A two-dimensional donor with Rashba and Dresselhaus couplings, in a Zeeman field

In effective atomic units, H = ½p² + 2σ_xp_y − ½σ_z − 1/r, with Pauli matrices σ. The Rashba and Dresselhaus constants are 1 and 1, with x along [110]. Enclose E, the lowest level with J_z = L_z + σ_z/2 ≡ 1/2 mod 2, in the 2D continuum.

Bounds, including intermediate ones, are rounded outwards (lower ones down, upper ones up), and each ε up to which W ≥ 0 is proved is rounded down. Gaps and percentages come from the printed numbers.

Without the attraction, H₀ has the lowest band ½p² − √((2p_y)² + 0.5²). At its minimum the spin makes an angle with the field whose cosine is 0.125, and the energy is E₀ = −2²/2 − 0.5²/8 = −65/32.

Absorbing the coupling into a matrix gauge field costs at most 4/2, so the diamagnetic inequality gives E ≥ −2 − 2 − 0.5 = −4.5. Giving 0.25p² to the attraction puts its lowest level in this sector, n = 1/2, at −2/0.5. Then the band of H₀ − 0.25p² starts at −2²/1 − 0.5·0.5²/8 = −257/64. Together, E ≥ −8.016. From above, the trial function e^(−λr) with n, m, spin = 1/2, 0, ↑ has ⟨H⟩ = 0.5λ² − 2λ − 0.5, and λ = 2 gives E ≤ −2.5.

To prove E ≥ ε, show that H − ε has no negative eigenvalue. For a share t of the kinetic energy, write H − ε = [t(p² + λ²)/2 − 1/r] + W. The bracket is diagonal in the Sturmians, which are Coulomb functions with the common exponent λ and ⟨1/r⟩ = 1. Its entries are tλn − 1, with n = radial nodes + |m| + ½, so only the first few are negative. If W ≥ 0, then W ≥ WP(PWP)⁻¹PW for any projector P (Aronszajn), and with P on a few Sturmians that leaves a finite matrix. For one function φ, with w = ⟨s, Wφ⟩ on each Sturmian s, the determinant changes sign, so that one negative eigenvalue is lifted, if ⟨φ, Wφ⟩ + Σw²/(tλn − 1) < 0. Sturmians left out of a table have w = 0.

Take t = 0.4, λ = 3 and ε = −5.3. Then the band of H₀ − 0.2p² starts at −2²/1.2 − 0.6·0.5²/8 ≥ −3.35209. That is at least ε + tλ²/2 = −3.5, so W ≥ 0. For the single Sturmian φ with n, m, spin = 1/2, 0, ↑,
  Wφ = [0.9/r + 0.8 + 2σ_xp_y − ½σ_z]φ.
The table has each operator's element between s and φ at λ = 1. By scaling, w is their sum with the weights 0.8/3 ≈ 0.26667, 2 and −0.5/3 ≈ −0.16667, plus 0.9 for s = φ.
s (n, m, spin) | overlap | σ_xp_y | σ_z | w | tλn − 1 | w²/(tλn − 1)
1/2, 0, ↑ | 1/2 | 0 | 1/2 | 0.9500 | −0.4 | −2.256
3/2, 0, ↑ | −1/2 | 0 | −1/2 | −0.05000 | 0.8 | 0.0031
3/2, 1, ↓ | 0 | √2/4 | 0 | 0.7071 | 0.8 | 0.6250
3/2, −1, ↓ | 0 | −√2/4 | 0 | −0.7071 | 0.8 | 0.6250
The last column and ⟨φ, Wφ⟩ = 0.9500 add up to −0.053 < 0. That lifts the bracket's only negative entry, so E ≥ −5.3.

A mixture φ = Σ c·s does better, at t = 0.32, λ = 3 and ε = −4.48. Then the band of H₀ − 0.16p² starts at −2²/1.36 − 0.68·0.5²/8 ≥ −2.96243. That covers ε + tλ²/2 = −3.04. With ⟨X⟩ for ⟨s, Xφ⟩ at λ = 3,
  w = ⟨s, Wφ⟩ = 2.04·n·c − 0.02⟨1⟩ + 2⟨σ_xp_y⟩ − 0.5⟨σ_z⟩.
s (n, m, spin) | c | ⟨1⟩ | ⟨σ_xp_y⟩ | ⟨σ_z⟩ | w | tλn − 1 | w²/(tλn − 1)
1/2, 0, ↑ | 6 | 1.0000 | −0.70711 | 1.0000 | 4.1858 | −0.52 | −33.694
3/2, 0, ↑ | 0 | −1.0000 | 0 | −1.0000 | 0.52000 | 0.44 | 0.61455
3/2, 1, ↓ | −1 | −0.500000 | 2.12132 | 0.500000 | 0.94264 | 0.44 | 2.0195
3/2, −1, ↓ | 1 | 0.500000 | −2.12132 | −0.500000 | −0.94264 | 0.44 | 2.0195
5/2, 0, ↑ | 0 | 0 | 0.70711 | 0 | 1.4142 | 1.4 | 1.4285
5/2, 1, ↓ | 0 | 0.28868 | 0 | −0.28868 | 0.13857 | 1.4 | 0.0137
5/2, −1, ↓ | 0 | −0.28868 | 0 | 0.28868 | −0.13857 | 1.4 | 0.0137
5/2, 2, ↑ | 0 | 0 | −0.86603 | 0 | −1.7321 | 1.4 | 2.1430
5/2, −2, ↑ | 0 | 0 | −0.86603 | 0 | −1.7321 | 1.4 | 2.1430
Here Σ cw = 23.23 and the last column sums to −23.30. Their total is negative, so E ≥ −4.48.

Now P takes all Sturmians with n ≤ N. The upper bound is Rayleigh–Ritz's in the same shells, with its own λ, and both are checked in interval arithmetic.
N | functions | λ | t | lower | upper | gap/binding | seconds, given λ
1/2 | 1 | 3 | 0.4 | −5.3 | −2.5 | 1.3 | 0.01
3/2 | 4 | 3 | 0.32 | −4.44 | −3.83 | 0.28 | 0.009
5/2 | 9 | 3 | 0.3 | −4.264 | −4.126 | 0.063 | 0.009
9/2 | 25 | 3 | 0.297 | −4.2093 | −4.2040 | 0.0024 | 0.01
13/2 | 49 | 3 | 0.297 | −4.207395 | −4.20721 | 8.5e-5 | 0.02
19/2 | 100 | 3 | 0.297 | −4.20733118 | −4.20733017 | 4.6e-7 | 0.03
The binding energy obeys 2.17608017 ≤ E₀ − E ≤ 2.17608118, and relative gaps use its lower end. The earlier lower bounds fall short of the best upper one by 13% (diamagnetic inequality), 175% (shared kinetic energy), 50% (one-function projection) and 13% (mixture).

Perturbation theory from −2 adds −0.5 at first order, and −2 (|m| = 1) at second order. Its total, −4.500, is below the best lower bound by 13% of the binding energy.

Keeping only the lowest angular momenta, at N = 13/2 and the same λ, with t searched afresh:
max abs(m) | its weight in ψ at N = 19/2 (uncertified) | lower | upper
0 | 0.6763 | −5.16 | −2.4
1 | 0.2541 | −4.41 | −3.91
2 | 0.0581 | −4.251 | −4.154
3 | 0.0093 | −4.2140 | −4.1978
4 | 0.0019 | −4.2087 | −4.2056

At N = 13/2 and λ = 3, a small t leaves more Sturmians with tλn < 1, and a large t makes W ≥ 0 fail sooner:
t | 1/(tλ) | W ≥ 0 is proved up to ε = | lower
0.03 | 11.1 | −2.228 | none found
0.07 | 4.76 | −2.495 | −4.2099
0.2 | 1.67 | −3.425 | −4.20759
0.297 | 1.12 | −4.204 | −4.207395
0.59 | 0.565 | −7.546 | −7.55

The best Ritz function's moments (uncertified), with the first trial's in brackets, are ⟨1/r⟩ ≈ 4.24 (4.00), ⟨r⟩ ≈ 0.467 (0.500), ⟨σ_xp_y⟩ ≈ −1.85 (0) and ⟨σ_z⟩ ≈ 0.473 (1.00).

Other levels, bounded the same way:
sector | level | lower | upper | level − E ≥ | ≤
J_z ≡ −1/2 mod 2 | 1 | −3.8566 | −3.8565 | 0.3507 | 0.3509

Varying a factor on the coupling:
factor | E₀ | binding at least | at most
0.3 | −0.5 | 2.1353 | 2.1354
0.7 | −1.044 | 2.2470 | 2.2471
1 | −65/32 | 2.1760 | 2.1761
1.4 | −3.936 | 2.1010 | 2.1012
So the binding energy isn't monotonic in it.